BeN⁹⁺ at a bond length of 0.4: a two-sided bound from Temple's inequality, with a James–Coolidge function

Electrons 1 and 2 move around two fixed nuclei on the z axis: A, of charge 7, at z = −0.2, and B, of charge 4, at z = 0.2. Electron 1's distances from them are a₁ and b₁, electron 2's are a₂ and b₂, u is the distance between the electrons, and ∇ acts on the coordinates of both. E is the ground-state energy. In atomic units, without the constant Coulomb energy between A and B,
  H = −∇²/2 + V, with V = −7/a₁ − 7/a₂ − 4/b₁ − 4/b₂ + 1/u.
The task is to bound E from both sides, without a basis set. Proved bounds are rounded outwards at each step, starting from unrounded values, and the window comes from the printed bounds.

Use the prolate spheroidal coordinates λ₁ = (a₁ + b₁)/0.4 and μ₁ = (a₁ − b₁)/0.4, let p₁ = λ₁² − μ₁², and likewise for electron 2, so that V = 1/u − 55λ₁/p₁ − 55λ₂/p₂ + 15μ₁/p₁ + 15μ₂/p₂. The ground state is unique and positive, so it is a function of λ₁, μ₁, λ₂, μ₂ and u that is symmetric in 1 and 2. With Δ = ∇²,
  |∇λ₁|² = 25(λ₁² − 1)/p₁, |∇μ₁|² = 25(1 − μ₁²)/p₁, |∇u|² = 2, Δλ₁ = 50λ₁/p₁, Δμ₁ = −50μ₁/p₁, Δu = 4/u,
  ∇λ₁·∇u = (λ₁(p₁ − λ₂² − μ₂² + 25u²) + 2λ₂μ₁μ₂)/(2up₁),
  ∇μ₁·∇u = −(μ₁(−p₁ − λ₂² − μ₂² + 25u²) + 2λ₁λ₂μ₂)/(2up₁),
and likewise with 1 and 2 exchanged. The other products of gradients are 0.

Let E₁ be the next level among states of this form. On these states (H − E)(H − E₁) ≥ 0, as no level lies between. For a trial state with mean ⟨H⟩ < E₁ and variance σ² = ⟨H²⟩ − ⟨H⟩², that gives
  ⟨H⟩ − σ²/(E₁ − ⟨H⟩) ≤ E ≤ ⟨H⟩ (Temple's inequality).
E₁ may be replaced by a proved lower bound that is still above ⟨H⟩, but not by a variational estimate, which is too high. So first bound E₁ from below.

Leaving out the repulsion can only lower each level, and leaves sums of two orbital energies. The two orbitals have opposite angular momenta about the axis, and a larger angular momentum costs more. The lowest such state of this form is 1σ², and every other is at least as high as 1σ2σ or 1π².

To bound the orbital energies from below, let T = (k² − ∇²)/2 for one electron, and let −U be its attraction to the nuclei. By the Birman–Schwinger principle, it has as many levels below −k²/2 as kT⁻¹U has eigenvalues above k. For one nucleus of charge Z, that operator's eigenvalues are Z/n, and its eigenfunctions are the Sturmians of shell n, which are hydrogen-like orbitals that all have the exponent k. Keep the shells n ≤ N on each nucleus, and raise its other eigenvalues to Z/(N + 1). The result is the constant 11/(N + 1) plus an operator of finite rank, whose eigenvalues come from the Sturmians' overlaps, such as (1 + kR) exp(−kR) for two 1s Sturmians a distance R apart. Solving for k, separately for each parity in x and y, gives these lower bounds:
  orbital | N = 1 | N = 2 | N = 3
  1σ | −41.12 | −36.90 | −35.89
  2σ | −26.77 | −21.10 | −19.96
  1π | −15.14 | −13.25 | −12.98
Those for N = 3 were verified in interval arithmetic. They give −55.85 for 1σ2σ and −25.96 for 1π², which proves E₁ ≥ −55.85.

Now take ψ = P exp(−S), with P a polynomial and S = α(λ₁ + λ₂) + β(μ₁ + μ₂). Then
  Hψ = (WP + ∇S·∇P − ΔP/2) exp(−S), with W = V + ΔS/2 − |∇S|²/2.
If every term of P has a factor 1 + u/2 or u², the pole 1/u cancels. The variance is the mean square of Hψ/ψ − ⟨H⟩, the deviation of the local energy. The tables of regions show where that is large, but do not steer the search. Each round screens the unused terms in a fixed list of 46, with rough integrals and exponents. It shortlists the three that look best and, at random, up to three that look poorer, optimizes these more accurately, and keeps whichever gives the least σ². From round 4 on, it also keeps the runner-up, not counting near-ties, if that cuts σ² by a further 12% or so. For each state that is kept, P is optimized again after S is rounded. These rounds are only computed, and the last state is then treated rigorously.

Start with S = 1.53(λ₁ + λ₂) + 1.26(μ₁ + μ₂) and P = 1 + u/2.
Then ⟨H⟩ ≈ −65.22 and σ² ≈ 29. Temple's correction is about 29/9.4 ≈ 3.1.

Round 1. Of five regions, which may overlap, these have the largest shares of the variance:
  region | probability | share of σ² | mean deviation there
  an electron within 0.05 of a nucleus | 7% | 37% | −1
  an electron over 0.3 from both nuclei | 32% | 18% | 0.3
  μ₁μ₂ < −0.4 | 2% | 45% | −15
With the parameters that minimize σ² for each shortlisted term:
  term | its coefficient | ⟨H⟩ | σ²
  (1 + u/2)(λ₁μ₁² + λ₂μ₂²) | 0.24 | −65.83 | 18.3
  μ₁μ₂u³ | −0.66 | −65.29 | 28.3
  (1 + u/2)(λ₁μ₂² + λ₂μ₁²) | 0.16 | −65.93 | 17.0
  (1 + u/2)(μ₁² + μ₂²) | 0.40 | −66.01 | 7.68
  λ₁λ₂(1 + u/2) | no gain (meaning under about 1%)
  u²(λ₁² + λ₂²) | −0.019 | −65.22 | 28.5
Keep (1 + u/2)(μ₁² + μ₂²). Rounded, S = 1.55(λ₁ + λ₂) + 0.75(μ₁ + μ₂) and P = (1 + u/2)(1 + 0.4(μ₁² + μ₂²)).
Then ⟨H⟩ ≈ −66.01 and σ² ≈ 7.7. Temple's correction is about 7.7/10 ≈ 0.77.

Round 2. Of five regions, which may overlap, these have the largest shares of the variance:
  region | probability | share of σ² | mean deviation there
  u < 0.2 | 19% | 26% | −2.0
  an electron within 0.05 of a nucleus | 6% | 36% | −1
  μ₁μ₂ < −0.4 | 7% | 26% | −1
With the parameters that minimize σ² for each shortlisted term:
  term | its coefficient | ⟨H⟩ | σ²
  u³(μ₁² + μ₂²) | −0.19 | −66.01 | 7.52
  (1 + u/2)(μ₁³ + μ₂³) | 0.098 | −66.03 | 5.02
  u² | −0.51 | −66.04 | 5.82
One more, within 2% of the best, is left out of the table.
Keep (1 + u/2)(μ₁³ + μ₂³). Rounded, S = 1.55(λ₁ + λ₂) + 0.82(μ₁ + μ₂) and P = (1 + u/2)(1 + 0.46(μ₁² + μ₂²) + 0.1(μ₁³ + μ₂³)).
Then ⟨H⟩ ≈ −66.03 and σ² ≈ 5.0. Temple's correction is about 5.0/10 ≈ 0.50.

Round 3. Of five regions, which may overlap, these have the largest shares of the variance:
  region | probability | share of σ² | mean deviation there
  u < 0.2 | 20% | 37% | −1.5
  an electron within 0.05 of a nucleus | 6% | 28% | −0.6
  μ₁μ₂ > 0.4 | 28% | 38% | −0.2
With the parameters that minimize σ² for each shortlisted term:
  term | its coefficient | ⟨H⟩ | σ²
  u²(μ₁ + μ₂) | 0.35 | −66.05 | 3.74
  u² | −0.45 | −66.05 | 3.57
  (1 + u/2)(λ₁μ₁ + λ₂μ₂) | 0.030 | −66.04 | 4.86
  (1 + u/2)(λ₁μ₂² + λ₂μ₁²) | 0.023 | −66.04 | 4.87
  u²(λ₁ + λ₂) | −0.086 | −66.05 | 4.07
  u³(λ₁μ₁ + λ₂μ₂) | 0.13 | −66.04 | 4.66
Keep u². Rounded, S = 1.53(λ₁ + λ₂) + 0.82(μ₁ + μ₂) and P = (1 + u/2)(1 + 0.45(μ₁² + μ₂²) + 0.09(μ₁³ + μ₂³)) − 0.5u².
Then ⟨H⟩ ≈ −66.05 and σ² ≈ 3.6. Temple's correction is about 3.6/10 ≈ 0.36.

Round 4. Of five regions, which may overlap, these have the largest shares of the variance:
  region | probability | share of σ² | mean deviation there
  u < 0.2 | 21% | 31% | −0.3
  an electron within 0.05 of a nucleus | 6% | 39% | −0.5
  μ₁μ₂ > 0.4 | 30% | 38% | 0.4
With the parameters that minimize σ² for each shortlisted term:
  term | its coefficient | ⟨H⟩ | σ²
  u²(μ₁ + μ₂) | 0.21 | −66.05 | 3.22
  u²(μ₁³ + μ₂³) | 0.21 | −66.05 | 3.07
  (1 + u/2)(λ₁μ₁μ₂ + λ₂μ₁μ₂) | no gain
  (1 + u/2)(μ₁²μ₂ + μ₁μ₂²) | −0.055 | −66.05 | 2.89
Keep (1 + u/2)(μ₁²μ₂ + μ₁μ₂²). Rounded, S = 1.53(λ₁ + λ₂) + 0.79(μ₁ + μ₂) and P = (1 + u/2)(1 + 0.43(μ₁² + μ₂²) + 0.07(μ₁³ + μ₂³) − 0.06(μ₁²μ₂ + μ₁μ₂²)) − 0.4u².
Then ⟨H⟩ ≈ −66.05 and σ² ≈ 2.9. Temple's correction is about 2.9/10 ≈ 0.29.

Round 5. Of five regions, which may overlap, these have the largest shares of the variance:
  region | probability | share of σ² | mean deviation there
  an electron within 0.05 of a nucleus | 6% | 37% | −0.2
  μ₁μ₂ > 0.4 | 30% | 31% | 0.7
  μ₁μ₂ < −0.4 | 6% | 29% | −1.2
With the parameters that minimize σ² for each shortlisted term:
  term | its coefficient | ⟨H⟩ | σ²
  λ₁λ₂u² | no gain
  μ₁μ₂(1 + u/2) | −0.11 | −66.06 | 2.56
  u²(μ₁²μ₂ + μ₁μ₂²) | 0.24 | −66.06 | 2.65
  u³(μ₁²μ₂ + μ₁μ₂²) | 0.26 | −66.05 | 2.80
  μ₁μ₂u² | −0.37 | −66.06 | 2.51
Keep μ₁μ₂u². Rounded, S = 1.53(λ₁ + λ₂) + 0.79(μ₁ + μ₂) and P = (1 + u/2)(1 + 0.42(μ₁² + μ₂²) + 0.07(μ₁³ + μ₂³) − 0.06(μ₁²μ₂ + μ₁μ₂²)) − 0.4u² − 0.4μ₁μ₂u².
Then ⟨H⟩ ≈ −66.06 and σ² ≈ 2.5. Temple's correction is about 2.5/10 ≈ 0.25.

Round 6. With the parameters that minimize σ² for each shortlisted term:
  term | its coefficient | ⟨H⟩ | σ²
  (1 + u/2)(λ₁² + λ₂²) | 0.0075 | −66.06 | 2.46
  (1 + u/2)(λ₁μ₁² + λ₂μ₂²) | −0.051 | −66.06 | 2.24
Two more, within 2% of the best, are left out of the table.
Keep (1 + u/2)(λ₁μ₁² + λ₂μ₂²). Rounded, S = 1.5(λ₁ + λ₂) + 0.8(μ₁ + μ₂) and P = (1 + u/2)(1 + 0.48(μ₁² + μ₂²) + 0.08(μ₁³ + μ₂³) − 0.05(μ₁²μ₂ + μ₁μ₂²) − 0.06(λ₁μ₁² + λ₂μ₂²)) − 0.4u² − 0.4μ₁μ₂u².
Then ⟨H⟩ ≈ −66.06 and σ² ≈ 2.3. Temple's correction is about 2.3/10 ≈ 0.23.

Round 7. Of five regions, which may overlap, these have the largest shares of the variance:
  region | probability | share of σ² | mean deviation there
  an electron within 0.05 of a nucleus | 6% | 40% | −0.6
  μ₁μ₂ > 0.4 | 29% | 27% | 0.3
  μ₁μ₂ < −0.4 | 7% | 32% | −0.3
With the parameters that minimize σ² for each shortlisted term:
  term | its coefficient | ⟨H⟩ | σ²
  (1 + u/2)(λ₁μ₂ + λ₂μ₁) | −0.026 | −66.06 | 2.10
  μ₁μ₂u³ | 0.67 | −66.06 | 2.11
  u²(μ₁²μ₂ + μ₁μ₂²) | 0.11 | −66.06 | 2.22
  (1 + u/2)(μ₁ + μ₂) | −0.11 | −66.06 | 2.10
  u²(λ₁μ₁μ₂ + λ₂μ₁μ₂) | 0.18 | −66.06 | 2.04
Keep u²(λ₁μ₁μ₂ + λ₂μ₁μ₂). Rounded, S = 1.5(λ₁ + λ₂) + 0.8(μ₁ + μ₂) and P = (1 + u/2)(1 + 0.47(μ₁² + μ₂²) + 0.07(μ₁³ + μ₂³) − 0.05(μ₁²μ₂ + μ₁μ₂²) − 0.06(λ₁μ₁² + λ₂μ₂²)) − 0.4u² − μ₁μ₂u² + 0.18u²(λ₁μ₁μ₂ + λ₂μ₁μ₂).
Then ⟨H⟩ ≈ −66.06 and σ² ≈ 2.1. Temple's correction is about 2.1/10 ≈ 0.21.

Round 8. With the parameters that minimize σ² for each shortlisted term:
  term | its coefficient | ⟨H⟩ | σ²
  u³ | 0.23 | −66.06 | 1.99
  (1 + u/2)(μ₁ + μ₂) | −0.10 | −66.06 | 1.91
  u²(λ₁μ₁ + λ₂μ₂) | no gain
  (1 + u/2)(λ₁μ₁ + λ₂μ₂) | −0.018 | −66.06 | 2.00
  u²(μ₁³ + μ₂³) | 0.096 | −66.06 | 1.95
One more, within 2% of the best, is left out of the table.
Keep (1 + u/2)(μ₁ + μ₂). Rounded, S = 1.5(λ₁ + λ₂) + 0.7(μ₁ + μ₂) and P = (1 + u/2)(1 + 0.48(μ₁² + μ₂²) + 0.04(μ₁³ + μ₂³) − 0.1(μ₁²μ₂ + μ₁μ₂²) − 0.07(λ₁μ₁² + λ₂μ₂²) − 0.1(μ₁ + μ₂)) − 0.45u² − 1.1μ₁μ₂u² + 0.18u²(λ₁μ₁μ₂ + λ₂μ₁μ₂).
Then ⟨H⟩ ≈ −66.06 and σ² ≈ 2.0. Temple's correction is about 2.0/10 ≈ 0.20.

Round 9. Of five regions, which may overlap, these have the largest shares of the variance:
  region | probability | share of σ² | mean deviation there
  u < 0.2 | 21% | 29% | −0.2
  an electron within 0.05 of a nucleus | 6% | 38% | −0.6
  μ₁μ₂ > 0.4 | 29% | 32% | 0.2
With the parameters that minimize σ² for each shortlisted term:
  term | its coefficient | ⟨H⟩ | σ²
  u³(μ₁ + μ₂) | no gain
  λ₁λ₂(1 + u/2) | 0.0090 | −66.06 | 1.88
  u³ | 0.25 | −66.06 | 1.85
  u²(μ₁³ + μ₂³) | 0.12 | −66.06 | 1.79
  u³(λ₁ + λ₂) | 0.033 | −66.06 | 1.85
  (1 + u/2)(λ₁³ + λ₂³) | no gain
Keep u²(μ₁³ + μ₂³). Rounded, S = 1.5(λ₁ + λ₂) + 0.7(μ₁ + μ₂) and P = (1 + u/2)(1 + 0.48(μ₁² + μ₂²) + 0.03(μ₁³ + μ₂³) − 0.09(μ₁²μ₂ + μ₁μ₂²) − 0.07(λ₁μ₁² + λ₂μ₂²) − 0.11(μ₁ + μ₂)) − 0.4u² − 1.1μ₁μ₂u² + 0.18u²(λ₁μ₁μ₂ + λ₂μ₁μ₂) + 0.1u²(μ₁³ + μ₂³).
Then ⟨H⟩ ≈ −66.06 and σ² ≈ 1.9. Temple's correction is about 1.9/10 ≈ 0.19.
In one more round, the best shortlisted term cuts σ² by less than 4%, so stop here.

For the last state kept, Neumann's expansion of 1/u reduces the integrals to one dimension, where they were enclosed in interval arithmetic. One term of (Hψ)² has a factor 1/u², which that expansion can't treat. It is the square of a vector's component along the line between the electrons, and where they are close it was bounded by the whole vector's square, which adds a little to the variance. The result is ⟨H⟩ ≈ −66.0630 and σ² ≤ 1.86. Temple's correction is at most 1.86/10.2 ≤ 0.183, which proves −66.247 ≤ E ≤ −66.063, a window of 0.18.